Checking a proposed bound for ten Pauli strings on four qubits

Each site has a spin ½ with Pauli matrices X, Y, Z, and a string is a product of these. A bound on the lowest eigenvalue E₀ is claimed by adding the numbered lines. Is the proof sound, and is the claim true?
  (a) H = 4Z₃ − 2Y₁X₂ + 2Y₁Z₃ + X₁X₄ + 4Z₂Z₃ − 2X₂Y₄ + Z₃Z₄ − 3Y₁X₂X₄ − Z₁Y₂Z₄ − X₁X₃Z₄
    (1) −2Y₁X₂ + X₁X₄ ≥ −√5, as these anticommute
    (2) 4Z₃ − X₁X₃Z₄ ≥ −√17, as these anticommute
    (3) 2Y₁Z₃ − Z₁Y₂Z₄ ≥ −√5, as these anticommute
    (4) 4Z₂Z₃ − 3Y₁X₂X₄ − 2X₂Y₄ ≥ −√29, as these anticommute
    (5) Z₃Z₄ ≥ −1
    Claim: E₀ ≥ −1 − 2√5 − √17 − √29
  (b) H = 2Z₃ − 2Y₁X₂ + 2Y₁Z₃ − X₁X₄ − Z₂Z₃ − X₂Y₄ + 2Z₃Z₄ + Y₁X₂X₄ + Z₁Y₂Z₄ + 2X₁X₃Z₄
    (1) −2Y₁X₂ − Z₂Z₃ ≥ −√5, as these anticommute
    (2) 2Z₃ ≥ −2
    (3) 2Y₁Z₃ + Z₁Y₂Z₄ ≥ −√5, as these anticommute
    (4) −X₁X₄ + Y₁X₂X₄ + 2X₁X₃Z₄ + 2Z₃Z₄ − X₂Y₄ ≥ −√11, as these anticommute
    Claim: E₀ ≥ −2 − 2√5 − √11
  (c) H = Z₃ − 2Y₁X₂ + 2Y₁Z₃ − 2X₁X₄ − Z₂Z₃ + 2X₂Y₄ + Z₃Z₄ + Y₁X₂X₄ + Z₁Y₂Z₄ − X₁X₃Z₄
    (1) −2Y₁X₂ − Z₂Z₃ − X₁X₃Z₄ ≥ −√6, as these anticommute
    (2) Z₃ ≥ −1
    (3) 2Y₁Z₃ + Z₁Y₂Z₄ ≥ −√5, as these anticommute
    (4) −2X₁X₄ + Y₁X₂X₄ + Z₃Z₄ + 2X₂Y₄ ≥ −√10, as these anticommute
    Claim: E₀ ≥ −1 − √5 − √6 − √10

Proved bounds are rounded outwards (lower ones down, upper ones up). Percentages come from the rounded numbers as printed.

(a) Line by line:
(1) (−2Y₁X₂ + X₁X₄)² = 5, so the minimum is −√5.
(2) (4Z₃ − X₁X₃Z₄)² = 17, so the minimum is −√17.
(3) (2Y₁Z₃ − Z₁Y₂Z₄)² = 5, so the minimum is −√5.
(4) (4Z₂Z₃ − 3Y₁X₂X₄ − 2X₂Y₄)² = 29, so the minimum is −√29.
(5) (Z₃Z₄)² = 1, so the minimum is −1.
The left sides add up to H. So the proof is sound, and E₀ ≥ −1 − 2√5 − √17 − √29 ≥ −14.9805.

For an upper bound, take these blocks side by side (unnormalized, with Z = 1 on ↑):
  (1 + 6i)|↑↓⟩ − 6|↓↓⟩ on sites 1 and 3, with ⟨X₁⟩ = −12/73, ⟨Y₁⟩ = 72/73, ⟨Z₁⟩ = 1/73, ⟨Z₃⟩ = −1, ⟨X₁X₃⟩ = 0, ⟨Y₁Z₃⟩ = −72/73
  6|↑↑⟩ + (3 + 2i)|↑↓⟩ + 2|↓↑⟩ + (2 + i)|↓↓⟩ on sites 2 and 4, with ⟨X₂⟩ = ⟨Z₂⟩ = 20/29, ⟨X₄⟩ = 22/29, ⟨Z₄⟩ = 11/29, ⟨X₂X₄⟩ = 18/29, ⟨X₂Y₄⟩ = 10/29, ⟨Y₂Z₄⟩ = 1/29
A term's mean is the product of its parts' means in the blocks. This gives ⟨H⟩ = 4·(−1) − 2·(72/73)·(20/29) + 2·(−72/73) + (−12/73)·(22/29) + 4·(20/29)·(−1) − 2·(10/29) + (−1)·(11/29) − 3·(72/73)·(18/29) − (1/73)·(1/29) ≤ −13.1223.

Hence −14.9805 ≤ E₀ ≤ −13.1223, a gap of 14% of the trial energy's depth below the spectrum's mean (at 0). Numerically (uncertified) E₀ ≈ −13.4124, so the lower bound has 84% of the slack.

(b) Line by line:
(1) (−2Y₁X₂ − Z₂Z₃)² = 5, so the minimum is −√5.
(2) (2Z₃)² = 4, so the minimum is −2.
(3) (2Y₁Z₃ + Z₁Y₂Z₄)² = 5, so the minimum is −√5.
(4) Y₁X₂X₄ and X₁X₃Z₄ commute, and leave the cross term 2(Y₁X₂X₄)(2X₁X₃Z₄) = −4Z₁X₂X₃Y₄. The square is 11 − 4Z₁X₂X₃Y₄, so the minimum is −√15, not −√11.
The left sides add up to H. With line (4) corrected, the argument proves only E₀ ≥ −√5 − 2 − √5 − √15 = −2 − 2√5 − √15 ≥ −10.3452, against the claimed −2 − 2√5 − √11 ≈ −9.7888.

For an upper bound, take these blocks side by side:
  |↑↑↑⟩ + 6i|↑↓↑⟩ + (−2 − i)|↑↓↓⟩ − i|↓↑↑⟩ − 6|↓↓↑⟩ + (1 − i)|↓↓↓⟩ on sites 1, 3 and 4, with ⟨Y₁⟩ = 76/81, ⟨Z₃⟩ = −77/81, ⟨Y₄⟩ = 4/9, ⟨X₁X₄⟩ = 4/27, ⟨Y₁Z₃⟩ = −80/81, ⟨Y₁X₄⟩ = ⟨X₁X₃Z₄⟩ = −8/27, ⟨Z₁Z₄⟩ = −1/27, ⟨Z₃Z₄⟩ = −7/9
  2|↑⟩ + 3|↓⟩ on site 2, with ⟨X₂⟩ = 12/13, ⟨Y₂⟩ = 0, ⟨Z₂⟩ = −5/13
This gives ⟨H⟩ = 2·(−77/81) − 2·(76/81)·(12/13) + 2·(−80/81) − 4/27 − (−5/13)·(−77/81) − (12/13)·(4/9) + 2·(−7/9) + (−8/27)·(12/13) + 2·(−8/27) = −3143/351 ≤ −8.9544. That does not contradict the claim.

On any set of mutually anticommuting strings P, Σ⟨P⟩² ≤ 1, because the operator Σ⟨P⟩P has the mean Σ⟨P⟩² and squares to that same number. These inequalities can be added with weights. The weighted sets
  1 × {Y₁Z₃, Z₁Y₂Z₄}
  1 × {Y₁X₂, Z₂Z₃, X₁X₃Z₄}
  1 × {Z₃, X₁X₃Z₄}
  1 × {X₁X₄, X₂Y₄, Z₃Z₄, Y₁X₂X₄}
add up to ⟨Z₃⟩² + ⟨Y₁X₂⟩² + ⟨Y₁Z₃⟩² + ⟨X₁X₄⟩² + ⟨Z₂Z₃⟩² + ⟨X₂Y₄⟩² + ⟨Z₃Z₄⟩² + ⟨Y₁X₂X₄⟩² + ⟨Z₁Y₂Z₄⟩² + 2⟨X₁X₃Z₄⟩² ≤ 4. By Cauchy–Schwarz, with each squared coupling divided by its coefficient in that sum,
  ⟨H⟩² ≤ 4·(4 + 4 + 4 + 1 + 1 + 1 + 4 + 1 + 1 + 4/2) = 92,
so E₀ ≥ −2√23 ≥ −9.5917. The claim is true, though its proof was not sound.

Hence −9.5917 ≤ E₀ ≤ −8.9544, a gap of 7.1% of the trial energy's depth below the spectrum's mean (at 0). Numerically E₀ ≈ −9.2349, so the lower bound has 56% of the slack.

(c) Line by line:
(1) (−2Y₁X₂ − Z₂Z₃ − X₁X₃Z₄)² = 6, so the minimum is −√6.
(2) (Z₃)² = 1, so the minimum is −1.
(3) (2Y₁Z₃ + Z₁Y₂Z₄)² = 5, so the minimum is −√5.
(4) (−2X₁X₄ + Y₁X₂X₄ + Z₃Z₄ + 2X₂Y₄)² = 10, so the minimum is −√10.
The left sides add up to H. So the proof is sound, and E₀ ≥ −1 − √5 − √6 − √10 ≥ −8.8479.

For an upper bound, take these blocks side by side:
  (4 + 3i)|↑↑↑⟩ + (−1 − 3i)|↑↑↓⟩ + 7|↑↓↑⟩ + (−1 − 2i)|↑↓↓⟩ + 4i|↓↑↑⟩ + (3 + i)|↓↑↓⟩ + (−3 + 5i)|↓↓↑⟩ + (5 − i)|↓↓↓⟩ on sites 1, 2 and 4, with ⟨Y₁⟩ = 4/5, ⟨Z₂⟩ = −53/175, ⟨Z₄⟩ = 73/175, ⟨X₁X₄⟩ = 62/175, ⟨X₁Z₄⟩ = 0, ⟨Y₁X₂⟩ = 156/175, ⟨X₂Y₄⟩ = −128/175, ⟨Y₁X₂X₄⟩ = −12/35, ⟨Z₁Y₂Z₄⟩ = −16/35
  |↓⟩ on site 3, with ⟨X₃⟩ = 0, ⟨Z₃⟩ = −1
This gives ⟨H⟩ = −1 − 2·(156/175) + 2·(4/5)·(−1) − 2·(62/175) − (−53/175)·(−1) + 2·(−128/175) + (−1)·(73/175) − 12/35 − 16/35 = −1413/175 ≤ −8.0742.

Hence −8.8479 ≤ E₀ ≤ −8.0742, a gap of 9.6% of the trial energy's depth below the spectrum's mean (at 0). Numerically E₀ ≈ −8.2220, so the lower bound has 81% of the slack.